A massless particle in a potential that changes its power in one dimension: local-energy bounds for a nonlocal operator

In the continuum in one dimension (ħ = c = 1), H = |p| + V(r), where |p| = √(−∇²), r = |x| and V = 0.5√(1 + r). Bound the lowest level E for even parity and odd parity. Gaps are relative to the kinetic energy.

Bounds are rounded outwards (lower ones down, upper ones up). Gaps come from the printed numbers.

Dividing out x turns the odd sector into the radial problem in D = 3 dimensions, and the even one has D = 1. The kernel of |p| is negative off the diagonal, so Barta's inequality survives: E ≥ inf L, with L = V + (|p|ψ)/ψ, for any positive ψ. Take ψ = z^h Q(z), with z = a²/(a² + r²), h = (D + 1)/2 and a polynomial Q. Since z^h is the Poisson kernel, |p| acts on it by a derivative in a, and further derivatives give |p|z^(h+j) = z^h Tⱼ(z)/a, with T₀ = 2hz − 1 and Tⱼ₊₁ = Tⱼ + [Tⱼ/2 − (1 − z)(hTⱼ + zTⱼ′)]/(h + j). For each number of terms, a is chosen anew and linear programs choose Q, which is rounded to integers, and interval arithmetic proves each infimum. The tables show L at a few radii, the Ritz upper bound from the same functions, and the gap between the two bounds.

For even parity, D = 1, and the recursion starts with T₀ = −1 + 2z, T₁ = −1/2 − 2z + 4z², T₂ = −3/8 − 3z/4 − 3z² + 6z³ and T₃ = −5/16 − z/2 − z² − 4z³ + 8z⁴.
- a = 2.5 and Q = 1 give L = V + (−2 + 4z)/5 ≥ 0.9, tightest at r = 0. This ψ has ⟨|p|⟩ = 1/5 and ⟨V⟩ ≈ 0.77308.
- a = 2.5 and Q = 12 + z give L = V + (−25 + 44z + 8z²)/(5Q) ≥ 0.908, tightest at r ≈ 3.2.
- a = 2 and Q = 20 − 15z + 7z² give L = V + (−121 + 518z − 648z² + 336z³)/(16Q) ≥ 0.942, tightest at r ≈ 0 and 2.1.
- a = 2 and Q = 44 − 19z − 10z² + 13z³ give L = V + (−557 + 2032z − 944z² − 1792z³ + 1664z⁴)/(32Q) ≥ 0.949, tightest at r ≈ 0 and 3.2.
- a = 2 and Q = 51 + 117z − 542z² + 926z³ − 745z⁴ + 235z⁵ give L ≥ 0.9592, tightest at r ≈ 0, 0.74 and 4.1.
terms | L(0.2) | L(0.6) | L(1.2) | L(3) | L(6) | lower | upper | gap | lower bound's time
1 | 0.943 | 0.989 | 0.992 | 0.928 | 1.041 | 0.9 | 0.9731 | 35% | 6 ms
2 | 0.957 | 0.999 | 0.992 | 0.909 | 1.021 | 0.908 | 0.9728 | 31% | 0.2 s
3 | 0.978 | 0.984 | 0.953 | 0.949 | 1.069 | 0.942 | 0.9727 | 15% | 0.2 s
4 | 0.982 | 0.974 | 0.952 | 0.951 | 1.051 | 0.949 | 0.9711 | 11% | 0.2 s
6 | 0.9846 | 0.9621 | 0.9652 | 0.9669 | 1.0031 | 0.9592 | 0.9698 | 5.1% | 0.3 s
With up to eight terms Ritz reaches 0.9696, which leaves a gap of 5.0% of the kinetic energy, itself about 0.207.

For odd parity, D = 3, and the recursion starts with T₀ = −1 + 4z, T₁ = −1/4 − 2z + 6z², T₂ = −1/8 − z/2 − 3z² + 8z³ and T₃ = −5/64 − z/4 − 3z²/4 − 4z³ + 10z⁴.
- a = 4 and Q = 1 give L = V + (−1 + 4z)/4 ≥ 1.25, tightest at r = 0. This ψ has ⟨|p|⟩ = 3/8 and ⟨V⟩ ≈ 1.02343.
- a = 4 and Q = 3 + 2z give L = V + (−7 + 16z + 24z²)/(8Q) ≥ 1.32, tightest at r ≈ 0 and 5.1.
- a = 3 and Q = 25 − 33z + 16z² give L = V + (−75 + 632z − 984z² + 512z³)/(12Q) ≥ 1.38, tightest at r ≈ 1.8.
- a = 4 and Q = 1 + 130z − 391z² + 591z³ − 463z⁴ + 151z⁵ give L ≥ 1.3887, tightest at r ≈ 2.1 and 4.3.
- With four terms the search removed under 15% of the error, so no bound is listed.
terms | L(0.6) | L(2) | L(4) | L(8) | L(20) | lower | upper | gap | lower bound's time
1 | 1.360 | 1.416 | 1.368 | 1.450 | 2.080 | 1.25 | 1.3985 | 39% | 6 ms
2 | 1.430 | 1.441 | 1.337 | 1.396 | 2.033 | 1.32 | 1.3984 | 21% | 0.2 s
3 | 1.440 | 1.382 | 1.386 | 1.456 | 2.080 | 1.38 | 1.3978 | 4.7% | 0.2 s
6 | 1.4518 | 1.3890 | 1.3891 | 1.4002 | 1.5869 | 1.3887 | 1.39529 | 1.7% | 0.4 s
With up to eight terms Ritz reaches 1.39529, which leaves a gap of 1.7% of the kinetic energy, itself about 0.380.

The step from even parity to odd parity is between 0.419 and 0.437.